The spectral gap from a supersymmetric partner

(a) On the line let W = 3x³/2 + x/2 + 1/4 and H₋ = −d²/dx² + W² − W′. Its gap Δ is the slowest relaxation rate of the diffusion dX = −2W(X)dt + √2·dB. Bound Δ.
(b) As in (a), with W = 3x³/2 + x/2 + 2.

Bounds are rounded outwards (lower ones down, upper ones up). Percentages come from the rounded numbers as printed.

(a) With Q = d/dx + W, H₋ = Q†Q annihilates the normalizable exp(−∫W). QQ† has the same spectrum without that zero, so Δ is the lowest level of H = QQ† = −d²/dx² + V, with V = W² + W′. Here V = 9x⁶/4 + 3x⁴/2 + 3x³/4 + 19x²/4 + x/4 + 9/16.

As H = H₋ + 2W′ and
  2W′ − 1 = 9x² ≥ 0
the Bakry–Émery bound is Δ ≥ 1.

For real w(x), integrating ‖ψ′ + wψ‖² by parts gives H = A†A + U, with A = d/dx + w and U = V + w′ − w². As A†A ≥ 0, Δ ≥ inf U, and a number lies under U if the difference can be written with no negative term.

With w = ax, U = 9x⁶/4 + 3x⁴/2 + 3x³/4 + (19/4 − a²)x² + x/4 + a + 9/16, and inf U is largest near a = 2.23. For w = 9x/4,
  w′ = 9/4 and w² = 81x²/16
  U = 9x⁶/4 + 3x⁴/2 + 3x³/4 − 5x²/16 + x/4 + 45/16
  U − 169/64 = (x + 1/2)²[(9/4)x²(x − 1/2)² + (21/8)(x − 5/14)² + 65/224] + (9/64)(x + 1/3)² ≥ 0
so Δ ≥ 169/64 > 2.640.

With w = bx³ + ax, U = (9/4 − b²)x⁶ + (3/2 − 2ab)x⁴ + 3x³/4 + (−a² + 3b + 19/4)x² + x/4 + a + 9/16, and inf U is largest near a = 2.35 and b = 0.696. For w = 7x³/12 + 7x/3,
  w′ = 7x²/4 + 7/3 and w² = 49x⁶/144 + 49x⁴/18 + 49x²/9
  U = 275x⁶/144 − 11x⁴/9 + 3x³/4 + 19x²/18 + x/4 + 139/48
  U − 57/20 = (15/44)(x + 11/30)² + (275/144)x²(x² − 1/2)² + (11/16)x²(x + 6/11)² + 23x²/704 ≥ 0
so Δ ≥ 57/20 = 2.85.

No orthogonality is needed for an upper bound on the partner. Take ψ = φ = e^(−3x²/2), so that ψ′/φ = −3x. Averaging over the normalized φ², x is Gaussian with mean 0 and variance 1/6, so ⟨x⟩ = 0, ⟨x²⟩ = 1/6, ⟨x³⟩ = 0, ⟨x⁴⟩ = 1/12 and ⟨x⁶⟩ = 5/72. Then
  kinetic = ⟨9x²⟩ = 3/2
  potential = ⟨9x⁶/4 + 3x⁴/2 + 3x³/4 + 19x²/4 + x/4 + 9/16⟩ = 5/32 + 1/8 + 19/24 + 9/16 = 157/96
and Δ ≤ 3/2 + 157/96 = 301/96 < 3.136.

So 2.850 ≤ Δ ≤ 3.136, a gap of 9.2% of Δ itself. Numerically (uncertified) Δ ≈ 3.0994. On the same scale the lower bounds 1.000, 2.640 and 2.850 miss it by 68%, 15% and 8.0%, and the upper by 1.2%.

(b) Here V = 9x⁶/4 + 3x⁴/2 + 6x³ + 19x²/4 + 2x + 9/2.

As H = H₋ + 2W′ and
  2W′ − 1 = 9x² ≥ 0
the Bakry–Émery bound is Δ ≥ 1.

With w = ax², U = 9x⁶/4 + (3/2 − a²)x⁴ + 6x³ + 19x²/4 + (2a + 2)x + 9/2, and inf U is largest near a = −0.998. For w = −x²,
  w′ = −2x and w² = x⁴
  U = 9x⁶/4 + x⁴/2 + 6x³ + 19x²/4 + 9/2
  U − 9/2 = 9x⁶/4 + x⁴/2 + 6x³ + 19x²/4 = x²(x + 1)²[(9/4)(x − 1)² + 1] + 4x²(x + 1/2)² + x²/2 ≥ 0
so Δ ≥ 9/2 = 4.5.

With w = bx + a, U = 9x⁶/4 + 3x⁴/2 + 6x³ + (19/4 − b²)x² + (2 − 2ab)x − a² + b + 9/2, and inf U is largest near a = 0.858 and b = 1.90. For w = 2x + 9/10,
  w′ = 2 and w² = 4x² + 18x/5 + 81/100
  U = 9x⁶/4 + 3x⁴/2 + 6x³ + 3x²/4 − 8x/5 + 569/100
  U − 271/50 = (x − 1/4)²[(x + 5/6)²[(9/4)(x − 7/12)² + 63/32] + 2(x + 133/128)² + 1183/73728] + (1/1024)(x + 33/10)² + 121/25600 ≥ 0
so Δ ≥ 271/50 = 5.42.

With w = kx³ + bx + a, U = (9/4 − k²)x⁶ + (3/2 − 2bk)x⁴ + (6 − 2ak)x³ + (−b² + 3k + 19/4)x² + (2 − 2ab)x − a² + b + 9/2, and inf U is largest near a = 0.668, b = 1.72 and k = 0.621. For w = 4x³/5 + 8x/5 + 3/5,
  w′ = 12x²/5 + 8/5 and w² = 16x⁶/25 + 64x⁴/25 + 24x³/25 + 64x²/25 + 48x/25 + 9/25
  U = 161x⁶/100 − 53x⁴/50 + 126x³/25 + 459x²/100 + 2x/25 + 287/50
  U − 57/10 = (1/25)(x + 1)² + (161/100)x²(x + 1)²(x − 1)² + (54/25)x²(x + 7/6)² ≥ 0
so Δ ≥ 57/10 = 5.7.

With w = sx³ + kx² + bx + a, U = (9/4 − s²)x⁶ − 2ksx⁵ + (−2bs − k² + 3/2)x⁴ + (−2as − 2bk + 6)x³ + (−2ak − b² + 3s + 19/4)x² + (−2ab + 2k + 2)x − a² + b + 9/2, and inf U is largest near a = 0.780, b = 2.10, k = 0.665 and s = 0.982. For w = 9x³/10 + 7x²/10 + 21x/10 + 4/5,
  w′ = 27x²/10 + 7x/5 + 21/10 and w² = 81x⁶/100 + 63x⁵/50 + 427x⁴/100 + 219x³/50 + 553x²/100 + 84x/25 + 16/25
  U = 36x⁶/25 − 63x⁵/50 − 277x⁴/100 + 81x³/50 + 48x²/25 + x/25 + 149/25
  U − 119/20 = (1/25)(x + 1/2)² + (36/25)x²(x² − 7x/16 − 9/8)² + (311/1600)x²(x + 162/311)² + 37x²/7775 ≥ 0
so Δ ≥ 119/20 = 5.95.

Take ψ = φ = e^(−3(x + 1/3)²/2), so that ψ′/φ = −3x − 1. Averaging over the normalized φ², x is Gaussian with mean −1/3 and variance 1/6, so ⟨x⟩ = −1/3, ⟨x²⟩ = 5/18, ⟨x³⟩ = −11/54, ⟨x⁴⟩ = 67/324 and ⟨x⁶⟩ = 1403/5832. Then
  kinetic = ⟨9x² + 6x + 1⟩ = 5/2 − 2 + 1 = 3/2
  potential = ⟨9x⁶/4 + 3x⁴/2 + 6x³ + 19x²/4 + 2x + 9/2⟩ = 1403/2592 + 67/216 − 11/9 + 95/72 − 2/3 + 9/2 = 12395/2592
and Δ ≤ 3/2 + 12395/2592 = 16283/2592 < 6.29.

So 5.95 ≤ Δ ≤ 6.29, a gap of 5.5% of Δ itself. Numerically (uncertified) Δ ≈ 6.198. On the same scale the lower bounds 1.00, 4.50, 5.42, 5.70 and 5.95 miss it by 84%, 27%, 13%, 8.0% and 4.0%, and the upper by 1.5%.